Zero-point isotope shift between ¹²C⁷⁹Br and ¹²C⁸¹Br

The ²Π state of ¹²C⁷⁹Br, not rotating and with electron spin ignored, is modelled in cm⁻¹ on the whole line by

H = −4.143132 d²/dx² + V, V = 31790y² − 1200y³ + 3600y⁴ − 600y⁵, y = 1 − e⁻ˣ < 1.

Here x = 1.6(r − 1.829) for a bond length r in Å, and the reduced mass 10.41616 u gives the kinetic coefficient K = 4.143132. V was fitted to CCSD(T)/def2-TZVPP energies from 1.60 to 2.23 Å (rms error 4 cm⁻¹ about its unrounded minimum) and made to keep a single well outside that range; the rounded numbers define H.

For ¹²C⁸¹Br (reduced mass 10.45022 u) V is the same and K = 4.129629. With E(K) the lowest eigenvalue, bound Δ = E(4.143132) − E(4.129629), and the rms spread of r in ¹²C⁷⁹Br. All claims are about this model, not about experiment.

Bounds, including derived ones and any figure marked "at least", are rounded outwards (lower ones down, upper ones up). Percentages of Δ come from the printed bounds, and ⟨V⟩ is the printed upper bound less the kinetic energy.

Sturm's theorem gives V ≥ 31719(y − 9×10⁻⁵)² − 0.08, a Morse curve, so at each K used below

E(K) ≥ 0.99991√(31719K) − K/4 − 0.08.

This is 361.365 for ¹²C⁷⁹Br and 360.777 for ¹²C⁸¹Br. The state exp(−px − be⁻ˣ) has kinetic energy Kp/2. For ¹²C⁷⁹Br, p = 87.27 and b = 87.8 give 180.78556 and ⟨V⟩ ≈ 181.40542, so E ≤ 362.19098, with energy variance 2.493. For ¹²C⁸¹Br, p = 87.47 and b = 88 give 180.60932 and ⟨V⟩ ≈ 180.99230, so E ≤ 361.60162, with energy variance 2.607. From V ≥ 31800(y − 0.0003)² − 2, the next levels are at least 1077.2 and 1075.5. Temple's inequality subtracts 2.493/715.01 and 2.607/713.90, leaving the lower bounds 362.18748 and 361.59796.

Subtracting gives −0.3 ≤ Δ ≤ 1.5 with the Morse bound, which does not even fix the sign. But H is linear in K, so E(K) is concave, and the slope Δ/0.013503 lies between those of chords reaching a distance h further out on either side, to fictitious masses. Errors in E are then multiplied by 0.013503/h, while curvature costs more as h grows. With h = 0.6, the Morse formula gives E(4.743132) ≥ 386.574 and E(3.529629) ≥ 333.606, so

(386.574 − 362.19098)/0.6 ≤ Δ/0.013503 ≤ (361.60162 − 333.606)/0.6, or 0.548 ≤ Δ ≤ 0.631.

The table repeats this with three grades of bound on E, each also calculated at the fictitious masses. The last multiplies the trial state by a sextic in y (5 ms per mass), which gives [362.1899530, 362.1899531] and [361.6004497, 361.6004498] for the two real ones.

Δ from | Morse | Temple | Temple, 7 functions
subtraction | [−0.3, 1.5] | [0.5858, 0.5931] | [0.5895032, 0.5895034]
h = 2 | [0.52, 0.70] | [0.53, 0.69] | [0.53, 0.69]
h = 0.6 | [0.548, 0.631] | [0.568, 0.614] | [0.569, 0.614]
h = 0.2 | [0.52, 0.66] | [0.581, 0.598] | [0.582, 0.598]
h = 0.04 | [0.30, 0.87] | [0.5864, 0.5928] | [0.5876, 0.5915]
h = 0.008 | [−0.9, 2.0] | [0.582, 0.597] | [0.5887, 0.5903]

With the Morse bound, chords at h = 0.6 narrow the width from 305% of Δ to 14%. With Temple's, chords at h = 0.04 narrow the width from 1.2% of Δ to 1.1%. With 7 functions, subtraction (3.4×10⁻⁵% of Δ) beats the best chords (0.27%, at h = 0.008). The table's best ends give 0.5895032 ≤ Δ ≤ 0.5895034 cm⁻¹. The harmonic rule √31790·(√4.143132 − √4.129629) = 0.591882 is too high by at least 0.0023; less the Morse term 0.013503/4 it is 0.588506, too low by at least 0.00099.

The slope dE/dK is ⟨−d²/dx²⟩. Chords to K = 4.143132 ± 0.004, with 11 functions, put it between 43.6109 and 43.6321, so Heisenberg's inequality gives Var x ≥ 1/(4·43.6321). In the other direction, the sum rule Σₙ(Eₙ − E₀)|x₀ₙ|² = 4.143132 gives Var x ≤ 4.143132/(E₁ − E₀). From V ≥ 31800(y − 0.0003)² − 2, E₂ ≥ 1786, and Lehmann's method with 10 functions proves E₁ − E₀ ≥ 718.45. Dividing by the scale 1.6 Å⁻¹, the rms spread of r in ¹²C⁷⁹Br lies in [4.730, 4.747] pm. A grid solution has 4.739 pm, with 0.62% of the sum rule beyond n = 1 (both uncertified). The harmonic value 4.72198 pm is too low by at least 0.0080 pm.

Gaps and ratios use the printed bounds unless stated. Intermediate decimals and uncertified values are each rounded from full precision, but the Morse term is subtracted from the harmonic rule as printed.